Spin conditions in density-matrix bounds: KAs, (4e, 5o)

The bond length is set to 3.15 Å. H is the Coulomb Hamiltonian of 4 electrons in the 5 natural orbitals of a CASSCF/def2-SVP solution, averaged equally over ³A₂ and ¹A₂, with 24 inner orbitals (13 a₁, 1 a₂, 5 b₁, 5 b₂) kept full. This finite model is defined by its integrals in double precision, and its lower bounds say nothing about the continuum.

Orbitals (C2v labels; main atomic weights; outer means beyond the valence shells):
1 (a₁): σ on As; As 4p 54%, As 4s 44%
2 (b₁), 3 (b₂): As 4pπ
4 (b₁), 5 (b₂): outer As dπ

The determinant Φ with occupations |21100⟩ and unpaired spins up lies at −2832.9950 hartree. E is H's lowest triplet eigenvalue, in millihartree (mEh) from there, and −E will be called the correlation energy. How much does each way of imposing the spin tighten the lower bound, and can the bounds order the triplet and the singlet of this H?

Energy bounds are rounded outwards (lower ones down, upper ones up). The gaps and percentages that follow come from the printed numbers, and are rounded up where marked ≤.

⟨H⟩ is linear in the one- and two-electron density matrices (the moments), so its minimum under conditions that every state obeys is a lower bound, here certified in interval arithmetic. The minimizing moments are called the optimum. With annihilators a, occupations n = a†a and their total N, ⟨B†B⟩ ≥ 0 for any linear combination B of monomials aa (D), a†a† (Q) or a†a (G). For aaa (T1) or a†aa (T2), the three-electron terms cancel in ⟨B†B + BB†⟩ ≥ 0. T2′ is ⟨B†B + CC†⟩ ≥ 0, where C is of type a†aa and B adds single annihilators to it.

Full CI (12 ³A₂ functions) gives a state Ψ with the leading weights |21100⟩ 0.9886, |02110⟩ 0.0029, |01201⟩ 0.0029, |01120⟩ 0.0021, |01102⟩ 0.0021, |20011⟩ 0.0010 and occupations 1.980, 1.002, 1.002, 0.008, 0.008. Ψ proves E ≤ −12.046 and is numerically exact, so a lower bound's gap to that is its own slack. The lowest singlet (¹A₁, led by |22000⟩ 0.493, |20200⟩ 0.493) is at most 26.892 and the lowest quintet (⁵B₁, led by |11101⟩ 0.989, |10111⟩ 0.011) is at most 492.6.

With only ⟨X(N − 4)⟩ = 0, for X = 1 or a†a, every spin is admitted. ⟨X(S_z − 1)⟩ = 0 admits every S ≥ 1. ⟨S²⟩ = 2 on spin-averaged moments admits mixtures, such as 2/3 singlet and 1/3 quintet (2/3×0 + 1/3×6 = 2). Those trial states give 2/3×26.892 + 1/3×492.6 ≈ 182.1, which is above E, so this mixture does no harm. One can also fix ⟨S²⟩ together with any S_z of the triplet. In the top component, S_z = 1, which is Ψ's and has 3 ↑ and 1 ↓ electrons, ⟨S₋S₊⟩ = 2 − 1×2 = 0, so ⟨XS₊⟩ = 0 as well.

Lower bounds on E, with gaps over the correlation energy:
imposed | moments | DQG | DQG+T1 | DQG+T1+T2′ | seconds | ⟨S²⟩ at DQG
no spin | 70 | −18.48 (53%) | −16.15 (34%) | −12.078 (0.27%) | 0.09/0.1/0.2 | 1.96
S², averaged | 70 | −16.99 (41%) | −13.945 (16%) | −12.077 (0.26%) | 0.09/0.1/0.3 | 2.00
S_z = 1 alone | 153 | −12.054 (0.066%) | −12.047 (≤ 0.0084%) | −12.047 (≤ 0.0084%) | 0.2/0.3/0.8 | 2.00
S², S_z = 0 | 153 | −15.58 (29%) | −13.201 (9.6%) | −12.051 (0.042%) | 0.2/0.3/0.9 | 2.00
S², S_z = 1, S₊ | 153 | −12.051 (0.042%) | −12.047 (≤ 0.0084%) | −12.047 (≤ 0.0084%) | 0.2/0.3/0.7 | 2.00

The top component closes 99.9% of the averaged DQG gap.

With averaged moments, the DQG optimum violates T1, for example on orbitals 1 [σ on As], 2 [As 4pπ] and 5 [outer As dπ]. Take B₁ = a₅↑a₂↓a₁↑ and B₂ = a₅↑a₂↑a₁↓ (braces are anticommutators).
rounded mean of | averaged Ψ | DQG
{B₁†, B₁} = n₁↑n₂↓n₅↑ + (1−n₁↑)(1−n₂↓)(1−n₅↑) = 1 − n₁↑ − n₂↓ − n₅↑ + n₁↑n₂↓ + n₁↑n₅↑ + n₂↓n₅↑ | 0.002 | 0.000
{B₂†, B₂} = n₁↓n₂↑n₅↑ + (1−n₁↓)(1−n₂↑)(1−n₅↑) | 0.002 | 0.000
{B₁†, B₂} = [n₅↑ + (1−n₅↑)]a†₁↑a†₂↓a₂↑a₁↓ = a†₁↑a†₂↓a₂↑a₁↓ | 0.000 | 0.004
In the last column B₁ has a mean square of about zero, which by Cauchy–Schwarz leaves no room for such a cross term. For B = B₁ − B₂, ⟨B†B + BB†⟩ = 0.000 + 0.000 − 2×0.004 = −0.008, against 0.004 in the averaged Ψ.

With averaged moments, the DQG optimum violates T2, for example on orbitals 1 [σ on As] and 2 [As 4pπ]. For B = a†₁↓a₂↓a₁↑, {B†, B} = n₁↑(1−n₁↓)n₂↓ + (1−n₁↑)n₁↓(1−n₂↓) = n₁↓ − n₁↑n₁↓ + n₁↑n₂↓ − n₁↓n₂↓ has the rounded mean 0.000 in the averaged Ψ, but −0.003 in that optimum.

The singlet is bounded with averaged moments and ⟨S²⟩ = 0. With the top component's bounds and the two trial energies, that encloses its height above the triplet.
conditions | singlet ≥ | at least | at most
DQG | 20.84 | 20.84 − (−12.046) = 32.886 | 26.892 − (−12.051) = 38.943
DQG+T1 | 22.75 | 22.75 − (−12.046) = 34.796 | 26.892 − (−12.047) = 38.939
DQG+T1+T2′ | 26.837 | 26.837 − (−12.046) = 38.883 | 26.892 − (−12.047) = 38.939
DQG proves that the triplet is the lower of the two in these orbitals, and the last rung pins the splitting to a width of 0.056, or 0.14% of the trial energies' difference.